Two-electron density-matrix bounds for HAlF with Al–F at 2.8 Å, (9e, 8o)

The model geometry is Cs, with these bond lengths in Å: Al–F 1.67; Al–H 1.61. Angle: H–Al–F 116°. From there Al–F is set to 2.8 Å, the pieces moving rigidly. H is the Coulomb Hamiltonian of 9 electrons in the 8 natural orbitals of a ²A′ CASSCF/cc-pVDZ solution, with 7 inner orbitals (6 a′, 1 a″) kept full. This finite model is defined by its integrals in double precision, and its lower bounds say nothing about the continuum.

Orbitals (Cs labels; main atomic weights; outer means beyond the valence shells):
1 (a′): F 2s
2 (a′): F 2p
3 (a″): F 2pπ
4 (a′): σ(Al–F); F 2p 76%, Al 3p 12%
5 (a′): on Al; Al 3p 42%, Al 3s 41%
6 (a′): σ*(Al–F); Al 3p 50%, F 2p 10%, non-valence 35%
7 (a″), 8 (a′): outer F p

The determinant Φ with occupations |22221000⟩ and unpaired spins up lies at −341.8066 hartree. E is H's lowest doublet eigenvalue, in millihartree (mEh) from there, and −E will be called the correlation energy. How closely does each positivity condition bound E, and what does it forbid?

Energy bounds are rounded outwards (lower ones down, upper ones up). The gaps and percentages that follow come from the printed numbers, and are rounded down where marked ≥.

⟨H⟩ is linear in the one- and two-electron density matrices (the moments), so its minimum under conditions that every state obeys is a lower bound, here certified in interval arithmetic. The minimizing moments are called the optimum. With annihilators a, occupations n = a†a and their total N, ⟨B†B⟩ ≥ 0 for any linear combination B of monomials aa (D), a†a† (Q) or a†a (G). For aaa (T1) or a†aa (T2), the three-electron terms cancel in ⟨B†B + BB†⟩ ≥ 0. With S_z = S = 1/2, the sum rules are ⟨X(N↑ − 5)⟩ = ⟨X(N↓ − 4)⟩ = ⟨XS₊⟩ = 0 for X = 1 or a†a. They fix 10 ↑↑, 20 ↑↓ and 6 ↓↓ electron pairs, and 3, 12 and 6 hole pairs. The 1,596 distinct moments fill blocks of these sizes.
operators | A′ | A″
D, Q, ΔS_z = 0 | 40 | 24
D, Q, ΔS_z = ±1 | 16 | 12
G, ΔS_z = 0 | 80 | 48
G, ΔS_z = ±1 | 40 | 24
T1, ΔS_z = ±1/2 | 120 | 104
T1, ΔS_z = ±3/2 | 26 | 30
T2, ΔS_z = ±1/2 | 408 | 328
T2, ΔS_z = ±3/2 | 120 | 104

H couples Φ by V = 174 mEh to a function with occupations |22201200⟩ that lies Δ = 1388 above it, so those two alone reach about Δ/2 − √(V² + Δ²/4) = −21. Full CI (1,204 ²A′ functions) gives a state Ψ with the leading weights |22221000⟩ 0.958, |22201200⟩ 0.0099, |22111110⟩ 0.0055, |21211101⟩ 0.0053, |21121011⟩ 0.0043, |22202100⟩ 0.0042 and occupations 1.999, 1.982, 1.982, 1.954, 1.005, 0.042, 0.018, 0.017. Ψ proves E ≤ −111.455 and is numerically exact, so a lower bound's gap to that is its own slack. Among cheaper upper bounds, CISD (148 functions) gives −106.3, CISDT (504 functions) gives −107.5 and CISDTQ (936 functions) gives −111.337, with excitations counted by orbital occupations.

In the ladder, Pauli caps each spin orbital at one electron. An eigenvalue is the least value of a condition's mean square over B with coefficients of norm 1, and the last column has those below −10⁻⁵ of the next two conditions, at each optimum.
conditions | E ≥ | gap | gap over −E | seconds | eigenvalues
D | −6349 | 6237.545 | 5596% | 1.1 | Q −2.2, G −7.4
D+Pauli | −4729 | 4617.545 | 4143% | 1.1 | Q −1.0, G −5.4
DQ | −699 | 587.545 | 527% | 1.3 | G −0.97, T1 −0.23
DG | −128.71 | 17.255 | 15% | 1.6 | Q −0.032, T1 −0.028
DQG | −115.63 | 4.175 | 3.7% | 1.8 | T1 −0.0015, T2 −0.0027
DQG+T1 | −114.15 | 2.695 | 2.4% | 3.3 | T2 −0.0013
DQG+T2 | −111.700 | 0.245 | 0.22% | 24 | –
DQG+T1+T2 | −111.699 | 0.244 | 0.22% | 27 | –

D alone lets orbital 1 [F 2s] hold 4.37 electrons, and Pauli closes 26% of the D gap.

The D+Pauli optimum violates Q, for example on orbitals 1 [F 2s] and 5 [on Al]. For B = a†₁↓a†₅↑, B†B = (1−n₁↓)(1−n₅↑) = 1 − n₁↓ − n₅↑ + n₁↓n₅↑ has the rounded mean 0.000 in Ψ, but −0.892 in that optimum. In all, Q closes 87% of the D+Pauli gap. Imposing this inequality alone gives E ≥ −4691, or 0.9% of the gain from Q. All of Q on these 2 orbitals gives E ≥ −4321, or 10% of that gain.

The DQ optimum violates G, for example on orbitals 6 [σ*(Al–F)] and 7 [outer F p]. For B = a†₆↑a₇↓, B†B = (1−n₆↑)n₇↓ = n₇↓ − n₆↑n₇↓ has the mean 0.006 in Ψ, but −0.049 in that optimum. In all, G closes 99.3% of the DQ gap. Imposing this inequality alone gives E ≥ −697, or 0.3% of the gain from G. All of G on these 2 orbitals gives E ≥ −695, or 0.7% of that gain.

The DG optimum violates Q, for example on orbitals 2 [F 2p] and 3 [F 2pπ]. Take B₁ = a†₂↑a†₂↓ and B₂ = a†₃↑a†₃↓.
rounded mean of | Ψ | DG
B₁†B₁ = (1−n₂↑)(1−n₂↓) = 1 − n₂↑ − n₂↓ + n₂↑n₂↓ | 0.003 | 0.000
B₂†B₂ = (1−n₃↑)(1−n₃↓) = 1 − n₃↑ − n₃↓ + n₃↑n₃↓ | 0.003 | 0.000
B₁†B₂ = a₂↓a₂↑a†₃↑a†₃↓ = a†₃↑a†₃↓a₂↓a₂↑ | 0.001 | −0.005
In the last column B₁ has a mean square of about zero, which by Cauchy–Schwarz leaves no room for such a cross term. For B = B₁ + B₂, ⟨B†B⟩ = 0.000 + 0.000 − 2×0.005 = −0.010, against 0.008 in Ψ. In all, Q closes 76% of the DG gap. Imposing this 2×2 block alone gives E ≥ −128.07, or 4.9% of the gain from Q. All of Q on these 2 orbitals gives E ≥ −128.07, or 4.9% of that gain.

The DQG optimum violates T1, for example on orbitals 4 [σ(Al–F)], 5 [on Al] and 6 [σ*(Al–F)]. For B = a₆↓a₅↓a₄↓ (braces are anticommutators), {B†, B} = n₄↓n₅↓n₆↓ + (1−n₄↓)(1−n₅↓)(1−n₆↓) = 1 − n₄↓ − n₅↓ − n₆↓ + n₄↓n₅↓ + n₄↓n₆↓ + n₅↓n₆↓ has the mean 0.0003 in Ψ, but −0.0006 in that optimum. In all, T1 closes 35% of the DQG gap. Imposing this inequality alone gives E ≥ −115.61, or 1.4% of the gain from T1. All of T1 on these 3 orbitals gives E ≥ −115.56, or 4.7% of that gain.

The DQG optimum violates T2, for example on orbitals 2 [F 2p], 6 [σ*(Al–F)] and 8 [outer F p]. For B = a†₆↓a₈↑a₂↑, {B†, B} = n₂↑(1−n₆↓)n₈↑ + (1−n₂↑)n₆↓(1−n₈↑) = n₆↓ − n₂↑n₆↓ + n₂↑n₈↑ − n₆↓n₈↑ has the mean 0.0005 in Ψ, but −0.0004 in that optimum. In all, T2 closes 94% of the DQG gap. Imposing this inequality alone gains next to nothing. All of T2 on these 3 orbitals gains next to nothing.

The DQG+T1 optimum violates T2, for example on orbitals 1 [F 2s], 3 [F 2pπ], 5 [on Al] and 7 [outer F p]. Take B₁ = a†₅↓a₇↓a₁↑ and B₂ = a†₁↓a₃↓a₁↑.
rounded mean of | Ψ | DQG+T1
{B₁†, B₁} = n₁↑(1−n₅↓)n₇↓ + (1−n₁↑)n₅↓(1−n₇↓) = n₅↓ − n₁↑n₅↓ + n₁↑n₇↓ − n₅↓n₇↓ | 0.00820 | 0.00845
{B₂†, B₂} = n₁↑(1−n₁↓)n₃↓ + (1−n₁↑)n₁↓(1−n₃↓) | 0.00013 | −0.00001
{B₁†, B₂} = [n₁↑ + (1−n₁↑)]a†₁↓a†₇↓a₅↓a₃↓ = a†₁↓a†₇↓a₅↓a₃↓ | 0.00067 | 0.00093
The last column's −0.00001 for B₂ is already impossible, and the cross term makes it worse. For B = B₁ − 6B₂, ⟨B†B + BB†⟩ = 0.00845 − 36×0.00001 − 12×0.00093 = −0.00307, against 0.00484 in Ψ. In all, T2 closes 91% of the DQG+T1 gap. Imposing this 2×2 block alone gains next to nothing. All of T2 on these 4 orbitals gives E ≥ −114.09, or 2.4% of the gain from T2.

The optima's moments, here and above, are uncertified. In this selection, n with no arrow counts both spins, and S is an orbital's spin.
rounded mean of | Ψ | DQG+T1+T2 | DQG+T1 | DQG | DQ
n₁ | 1.999 | 1.999 | 1.999 | 1.998 | 1.962
n₂ | 1.982 | 1.982 | 1.981 | 1.979 | 1.688
n₃ | 1.982 | 1.982 | 1.980 | 1.979 | 1.689
n₄ | 1.954 | 1.954 | 1.952 | 1.949 | 1.778
n₅ | 1.005 | 1.005 | 1.007 | 1.011 | 1.313
n₆ | 0.042 | 0.042 | 0.045 | 0.047 | 0.255
n₇ | 0.018 | 0.018 | 0.018 | 0.018 | 0.159
n₈ | 0.017 | 0.017 | 0.018 | 0.018 | 0.157
a†₆↑a†₆↓a₄↓a₄↑ | −0.099 | −0.099 | −0.102 | −0.105 | −0.242
a†₇↑a†₇↓a₃↓a₃↑ | −0.052 | −0.053 | −0.054 | −0.055 | −0.227
a†₈↑a†₈↓a₂↓a₂↑ | −0.051 | −0.051 | −0.053 | −0.054 | −0.218
S₃·S₇ | −0.008 | −0.008 | −0.008 | −0.008 | −0.001
S₂·S₈ | −0.008 | −0.008 | −0.008 | −0.008 | 0.000

So −111.699 ≤ E ≤ −111.455. CISD provably holds at least 106.3/115.63 ≥ 91.9% of the correlation energy by DQG, and 106.3/111.699 ≥ 95.1% by DQG+T1+T2.